Bose–Bose mixture on the square lattice at filling 1/2 + 1/4

Each site of the infinite square lattice holds any number of bosons a and b, with n = n_a + n_b. A site has 4 neighbours.
H = −Σ_⟨ij⟩ K_ij + Σ u_i, with K_ij = a_i†a_j + ½b_i†b_j + h.c. and u = 15n_a(n_a − 1) + 15n_b(n_b − 1) + 60n_a n_b.
Bound e, the lowest energy per site at mean density ⟨n_a⟩ = 1/2 and ⟨n_b⟩ = 1/4.

Bounds and percentage ranges are rounded outwards (lower ends down, upper ends up). Gaps and other percentages come from the printed numbers.

Anderson's bound writes H as a sum of overlapping cluster Hamiltonians h, each at least its lowest level. A chemical potential handles the density: replacing u by v = u − 2n_a − 2.74n_b shifts e by −1.685. Each h conserves N = Σ n, so small N can be diagonalized (levels at or near the minimum are rounded down, to certified floors). For the tail of large N, h is bounded by a sum of one-site floors, since K_ij ≤ κ_i + κ_j with κ = n_a + ½n_b, and minimizing over the composition gives u ≥ 15n² − 15n. Of the coefficients of n_a and n_b, the lower is used for n.
A bond has h = −K₁₂ + ¼(v₁ + v₂). On |a, b⟩, |ab, 0⟩ (symmetrized) it is [−1.185, −3/2; −3/2, 13.815]. For N = 0…2 the lowest levels, with their (N_a, N_b), are 0, −1.5 (1, 0), −1.5011 (0, 2). For whole n the floor is 3.75n² − 5.25n ≥ 5n − 6.5 on each end, so h ≥ 5N − 13, which is at least 2 from N = 3 on. So e ≥ 1.685 + 2 × (−1.5011) ≥ −1.318.

For the star of bonds around a site, let h be 0.5u − 0.57n_a − 1.3n_b at the centre, plus the mean of 0.5u − 0.51n_a − 0.66n_b − 2K over its 4 neighbours. For N = 0…5 the lowest levels, with their (N_a, N_b), are 0, −1.489 (0, 1), −1.855 (2, 0), −2.091 (3, 0), −2.097 (0, 4), −2.0983 (0, 5). For whole n the floor is 7.5n² − 10.07n ≥ 3n − 5.57 on the centre and 1.875n² − 2.5025n ≥ 3n − 3.6275 on each of 4 tips, so h ≥ 3N − 20.08, which is at least −2.08 from N = 6 on. The stars add up to H with u replaced by u − 1.08n_a − 1.96n_b, so e ≥ 1.03 − 2.0983 ≥ −1.069.

Trial states bound e from above. The best Gutzwiller product of one-site states that was found without phase separation has probabilities P(0), P(1), … ≈ 0.254, 0.742, 0.004, <0.001, … with |⟨a⟩| = 0.42 and |⟨b⟩| = 0.28. From its unrounded amplitudes, on-site energy 0.126 and hopping −0.857 give e ≤ −0.731. Products of clusters of 2 sites, holding 1/4 of the bonds, give −0.754. Those of 4 sites, holding 1/2 of the bonds, give −0.781. Separating the species, each at density 3/4, in a cluster product, gives 2/3 × (−1.003) + 1/3 × (−0.440), or e ≤ −0.815.

In the table, a cluster's bonds first have equal weights within a class, each with its share of its ends. Then each u, n_a, n_b and bond gets its own weight. The chemical potential is optimized for every entry. Sectors up to the listed N are certified one by one, on symmetric states, which hold the lowest level by Perron–Frobenius. Gaps from the reweighted bounds to −0.815 are relative to T = 1.01, the size of the hopping energy in the phase-separated state.
clusters | sites | N ≤ | states in the largest sector | e ≥ (equal) | e ≥ (reweighted) | gap | seconds
bonds | 2 | 18 | 50 | −1.316 | −1.316 | 50% | 0.5
pairs of adjacent bonds | 3 | 6 | 52 | −1.279 | −1.276 | 46% | 0.2
4-rings | 4 | 7 | 101 | −1.123 | −1.123 | 30% | 0.2
stars | 5 | 8 | 347 | −1.066 | −1.064 | 25% | 0.6
two 4-rings on one bond | 6 | 10 | 15976 | −1.074 | −1.062 | 24% | 22

Once averaged over the lattice's symmetries, a state has the same ⟨n⟩, ⟨u⟩ and ⟨K⟩ throughout each class, and reweighting exploits that. The optimum of the equally weighted two 4-rings on one bond has these uncertified averages:
part | averages | its best share of the class's u or K
α: 4 sites of degree 2 | ⟨n⟩ = 0.75, ⟨u⟩ = 0.225 | 0.43
β: 2 sites of degree 3 | ⟨n⟩ = 0.75, ⟨u⟩ = 0.214 | 0.57
4 bonds α–β | ⟨K⟩ = 0.64 | 0.60
2 bonds α–α | ⟨K⟩ = 0.69 | 0.13
1 bond β–β | ⟨K⟩ = 0.60 | 0.27
After reweighting, ⟨u⟩ = 0.218 on sites and ⟨K⟩ = 0.64 on bonds. Leaving the weights of n, of u or of the bonds unoptimized gives −1.064, −1.068 or −1.074. With all weights free, also making equivalent sites agree on every P(n) up to n = 4 adds nothing visible. At the reweighted optimum (−1.062) the 6-site cluster has N = 4 and 6 with weights 0.75 and 0.25 (other N have weight under 0.01). Thus −1.062 ≤ e ≤ −0.815, and the Gutzwiller bound is too high by 8.3% to 33% of T.

With the hopping scaled by s, using reweighted stars:
s | e ≥ | Gutzwiller e ≤
1/4 | −0.221 | −0.162
1/2 | −0.474 | −0.336
3/4 | −0.756 | −0.526
5/4 | −1.398 | −0.955
3/2 | −1.755 | −1.199
2 | −2.541 | −1.752
As e is concave in s, the true hopping energy at s = 1 is at least (−2.541 + 0.815)/1 = −1.726 and at most (−0.815 + 0.221)/0.75 = −0.792.